Positive kernels for the spin-1 chain with Ising couplings (1/3)^(r − 1) and a transverse field

Each site n ∈ ℤ has a spin Sₙ of length 1 (ħ = 1), and

H = Σₙ Σᵣ J(r) SˣₙSˣₙ₊ᵣ + Σₙ [−Sᶻₙ],

with J(r) = (1/3)^(r − 1) for every r ≥ 1. Bound the ground-state energy per site, e, with no cut-off on the range.

Bounds are rounded outwards (lower ones down, upper ones up), and each term of a lower bound is rounded down. Gaps and percentages come from the printed numbers.

For a block of ℓ adjacent spins with total spin T, let Q(ℓ) = (Tˣ)² ≥ 0. Summed over positions, it holds each pair at distance r < ℓ with weight 2(ℓ − r), and each (Sˣₙ)² with weight ℓ. Since J = 1, 1/3, 1/9, 1/27, 1/81, 1/243, … is convex, the numbers a(ℓ) = [J(ℓ − 1) − 2J(ℓ) + J(ℓ + 1)]/2 are positive: a(4) = 2/81, a(5) = 2/243, a(6) = 2/729, a(7) = 2/2187, …. Per site, the sum of a(ℓ)Q(ℓ) over ℓ ≥ 4 is ½G(0) (Sˣₙ)² + Σᵣ G(r) SˣₙSˣₙ₊ᵣ, where G equals J for r ≥ 3 and continues inwards along a straight line, G(2) = 5/27, G(1) = 7/27 and G(0) = 1/3. G is called a positive kernel because this operator is nonnegative.

Taking that operator out of H leaves J − G = 20/27 at r = 1 and 4/27 at r = 2, the short-range terms, and the self-energy −(1/6) (Sˣₙ)². This is the sum of the translates of

K = (10/27) (Sˣ₁Sˣ₂ + Sˣ₂Sˣ₃) + (4/27) Sˣ₁Sˣ₃ − (1/3) (Sᶻ₁ + Sᶻ₂ + Sᶻ₃) − (1/18) [(Sˣ₁)² + (Sˣ₂)² + (Sˣ₃)²],

and so at least K's lowest level per site. The sectors of K begin at −1.2153 for even parity of the number of steps down from all spins up and −1.120 for odd. So e ≥ −1.2153.

A matrix-product state of bond dimension 24, with blocks of over 49 spins bounded piecewise by Cauchy–Schwarz, gives e ≤ −1.1274. It has ⟨Q(4)⟩ = 1.12, ⟨Q(5)⟩ = 1.38, ⟨Q(6)⟩ = 1.54, ⟨Q(7)⟩ = 1.77 and ⟨Q(12)⟩ = 2.78. Its Σ a(ℓ)⟨Q(ℓ)⟩ over 4 ≤ ℓ ≤ 49 is 0.046, which is 52% of the gap from −1.1274 down to −1.2153.

Using only blocks with ℓ ≥ 6 gives G(0), …, G(4) ≈ 0.053498, 0.0453, 0.0370, 0.0288, 0.02058, so J − G ≈ 0.9547, 0.2963, 0.0823, 0.0165. Sharing each remaining term unevenly among its copies on five spins gives

K = 0.18 Sˣ₁Sˣ₂ + 0.3 Sˣ₂Sˣ₃ + 0.2947 Sˣ₃Sˣ₄ + 0.18 Sˣ₄Sˣ₅ + 0.1 Sˣ₁Sˣ₃ + 0.0963 Sˣ₂Sˣ₄ + 0.1 Sˣ₃Sˣ₅ + 0.04115 Sˣ₁Sˣ₄ + 0.04115 Sˣ₂Sˣ₅ + 0.0165 Sˣ₁Sˣ₅ − 0.38 Sᶻ₂ − 0.24 Sᶻ₃ − 0.38 Sᶻ₄ + 0.04 (Sˣ₁)² − 0.06 (Sˣ₂)² + 0.0133 (Sˣ₃)² − 0.06 (Sˣ₄)² + 0.04 (Sˣ₅)².

The sectors of K begin at −1.13873 for even parity and −1.13873 for odd. So e ≥ −1.1388 − 0.0003 (rounding of the couplings) = −1.1391.

Below, couplings that fit in a cluster are bounded by minimizing over density matrices with equal left and right marginals. The longer ones are each set to their least value, −J(r), or absorbed in a kernel that equals J at those distances. It is the straight line, or an optimized one that may hold any squares of weighted sums of 25 adjacent spins. A gap is the distance to −1.1274 as a fraction of |e| ≈ 1.1274.

spins | ΣJ beyond the cluster | bond by bond | gap | straight line | gap | optimized | gap | its time
3 | 0.17 | −1.323 | 17% | −1.177 | 4.4% | −1.168 | 3.6% | 0.08 s
4 | 0.056 | −1.205 | 6.9% | −1.154 | 2.4% | −1.149 | 1.9% | 0.1 s
5 | 0.019 | −1.149 | 1.9% | −1.1356 | 0.73% | −1.1326 | 0.46% | 2 s

Altogether −1.1326 ≤ e ≤ −1.1274. The lower bound comes from the table's optimized entry for five spins, by a separate certificate that is not printed. On five spins the optimized kernel leaves a gap of 0.0052, 4.2 times smaller than the 0.0216 from bounding far bonds one by one. The kernels there, and the uncertified means of SˣₙSˣₙ₊ᵣ, are:

r | J | straight-line G | optimized G | mean with the optimized G | in the trial state
0 | – | 0.053 | 0.027 | – | –
1 | 1.0 | 0.045 | 0.017 | −0.347 | −0.334
2 | 0.33 | 0.037 | 0.009 | 0.204 | 0.169
3 | 0.11 | 0.029 | 0.008 | −0.173 | −0.107
4 | 0.037 | 0.021 | 0.012 | 0.175 | 0.068